The Neumann gap of an octomino

· A · · ·
B C D E F
· G H · ·

With ∂ψ/∂n = 0 on the boundary of these 8 unit squares, the continuum −∇² has λ₁ = 0. Bound λ₂. Does the Payne–Weinberger bound for convex regions survive?

Bounds are rounded outwards (lower ones down, upper ones up). Widths come from the printed bounds.

Let m be the mean of ψ on a square. Over adjacent pairs, Σ(m − m′)² ≤ ∫|∇ψ|², and the variance within the squares is at most ∫|∇ψ|²/π². Adding the variances between and within them gives 1/λ₂ ≤ 1/a + 1/π², where a is the gap of the squares' graph Laplacian.

Dropping CG leaves a tree. Join every pair of squares by its path. By Cauchy–Schwarz, 8/a is at most the largest total length of the paths through one link.

link | smaller side | sizes | each side's summed distances to it | total length
CD | ABC | 3, 5 | 2, 6 | 3×5 + 5×2 + 3×6 = 43
DE | EF | 2, 6 | 1, 8 | 2×6 + 6×1 + 2×8 = 34
DH | GH | 2, 6 | 1, 8 | 2×6 + 6×1 + 2×8 = 34
EF | F | 1, 7 | 0, 14 | 7 + 14 = 21
GH | G | 1, 7 | 0, 14 | 7 + 14 = 21
AC | A | 1, 7 | 0, 12 | 7 + 12 = 19
BC | B | 1, 7 | 0, 12 | 7 + 12 = 19

So a ≥ 8/43 and λ₂ ≥ 0.182. The full Laplacian has the diagonal (1, 1, 4, 3, 2, 1, 2, 2). With 0.347 taken off it, the pivots are 0.653, 0.653, 0.590, 0.959, 0.610, −0.987, 0.354, 0.129. Only F's is negative, so a > 0.347 and λ₂ ≥ 0.335. From above, try a bilinear ψ with these corner values:

  · −10 −10   ·   ·   ·
−12 −10  −6   7  18  23
−12  −9  −4   4  18  23
  ·  −6  −4  −2   ·   ·

Summed from A to H, ∫|∇ψ|² = (64 + 40 + 136 + 688 + 960 + 150 + 96 + 240)/6 = 1187/3, ∫ψ² = (2944 + 4180 + 1960 + 340 + 5448 + 15204 + 1236 + 192)/36 = 7876/9 and ∫ψ = −7/4. Without its mean, ψ gives λ₂ ≤ 0.453. On triangles of diameter h, Crouzeix–Raviart elements with Liu's correction, and conforming linear ones, give these lower and upper bounds:

h | edges | lower | upper | width/upper | time
1 | 56 | 0.366 | 0.455 | 20% | 5 ms
1/2 | 208 | 0.392 | 0.426 | 8.0% | 10 ms
1/4 | 800 | 0.402 | 0.415 | 3.1% | 20 ms
1/8 | 3136 | 0.4059 | 0.4108 | 1.2% | 0.1 s (also bounding λ₃ to λ₆)

The farthest corners are 5 apart across and 1 in height. For a convex region, Payne and Weinberger would give λ₂ ≥ π²/26 ≥ 0.379. Here it happens to hold, since λ₂ ≥ 0.4059.